³⁶Cl in Elliott's model with spin–orbit coupling and pairing: Casimir bounds

³⁶Cl is modelled as nine protons and eleven neutrons in the sd shell, a finite basis of six oscillator orbitals, outside ¹⁶O. In MeV,
H = −0.02 Q·Q − Σl·s − 0.4 P,
where Q = Σ √(16π/5) r²Y₂ is Elliott's quadrupole operator within the shell (oscillator length 1), Σl·s is the spin–orbit coupling, and P is isovector pairing, which has the eigenvalue 6 on one fully coherent L = S = 0 pair. Bound the ground-state energy E.

Bounds are rounded outwards (lower ones down, upper ones up). Gaps come from the printed numbers.

E is at least the sum of the terms' separate minima, which group theory bounds. Q·Q = 4C − 3L(L + 1) ≤ 4C, with the SU(3) Casimir C = λ² + μ² + λμ + 3λ + 3μ. The orbital symmetry is a Young diagram of 20 boxes, with at most four columns (for the four spin–isospin states), the first two holding at least 11. Its greatest C comes from giving its rows to orbitals (n_z, n_x, n_y) in an extreme order, with λ = Σ(n_z − n_x) and μ = Σ(n_x − n_y). For [4 4 4 4 3 1],
4·(2,0,0) + 4·(1,1,0) + 4·(1,0,1) + 4·(0,2,0) + 3·(0,1,1) + (0,0,2) = (16, 15, 9), so (λ, μ) = (1, 6) and C = 64.
The four diagrams are:
diagram | quanta | (λ, μ) | C | −0.08 C
[4 4 4 4 3 1] | (16, 15, 9) | (1, 6) | 64 | −5.12
[4 4 4 4 2 2] | 4·(2,0,0) + 4·(1,1,0) + 4·(1,0,1) + 4·(0,2,0) + 2·(0,1,1) + 2·(0,0,2) = (16, 14, 10) | (2, 4) | 46 | −3.68
[4 4 4 3 3 2] | 4·(2,0,0) + 4·(1,1,0) + 4·(0,2,0) + 3·(1,0,1) + 3·(0,1,1) + 2·(0,0,2) = (15, 15, 10) | (0, 5) | 40 | −3.2
[4 4 3 3 3 3] | 4·(2,0,0) + 4·(1,1,0) + 3·(1,0,1) + 3·(0,2,0) + 3·(0,1,1) + 3·(0,0,2) = (15, 13, 12) | (2, 1) | 16 | −1.28

Next, l·s is 1 in d5/2, 0 in s1/2 and −3/2 in d3/2. Filling in that order with protons and with neutrons, Σl·s ≤ [6·1 + 2·0 + 1·(−3/2)] + [6·1 + 2·0 + 3·(−3/2)] = 6. The SO(5) quasi-spin Casimir gives P = (20 − v)(10 − v)/8 + [t(t + 1) − T(T + 1)]/2, when v nucleons of isospin t are unpaired. For T ≥ 1, its greatest values are 22 at (v, t, T) = (0, 0, 2), 18 at (2, 1, 1), 17 at (2, 0, 1), 16 at (2, 1, 2) and 12 at (4, 1, 1). Together, E ≥ −5.12 − 1·6 − 0.4·22 = −19.92 MeV.

The density-matrix conditions DQG (⟨O†O⟩ ≥ 0 for O quadratic in the nucleon operators) and T1, T2 (⟨O†O + OO†⟩ ≥ 0 for cubic O), averaged over isospin with ⟨T²⟩ ≥ 2, treat the terms together. The caps Q·Q ≤ 256, Σl·s ≤ 6 and P ≤ 22 can be added to them. Gaps to the best upper bound are shares of the quadrupole energy's cap, 5.12 MeV, and the relaxations' means are uncertified.
method | bound | gap | ⟨Q·Q⟩ | ⟨Σl·s⟩ | ⟨P⟩ | time
separate minima | ≥ −19.92 | 113% | – | – | – | –
DQG | ≥ −17.18 | 59% | 240.82 | 3.59 | 21.91 | 70 ms
DQG, caps | ≥ −17.18 | 59% | 240.82 | 3.59 | 21.91 | 60 ms
DQG, T1, T2 | ≥ −16.72 | 50% | 219.75 | 3.89 | 21.07 | 0.7 s
DQG, T1, T2, caps | ≥ −16.72 | 50% | 219.75 | 3.89 | 21.07 | 0.8 s
Hartree–Fock | ≤ −12.96 | – | 89.16 | 5.79 | 13.49 | 0.5 s
diagonalization | ≤ −14.16 | – | 130.26 | 5.05 | 16.27 | 0.1 s

With T1 and T2, the caps add nothing to these digits. In the best trial state, the terms fall short of their caps by 0.02·(256 − 130.26) ≈ 2.51 MeV (Q·Q), 1·(6 − 5.05) ≈ 0.95 MeV (Σl·s) and 0.4·(22 − 16.27) ≈ 2.29 MeV (P). In all, −16.72 ≤ E ≤ −14.16 MeV, with the lower bound from the row for DQG, T1 and T2, whose own certificate isn't printed.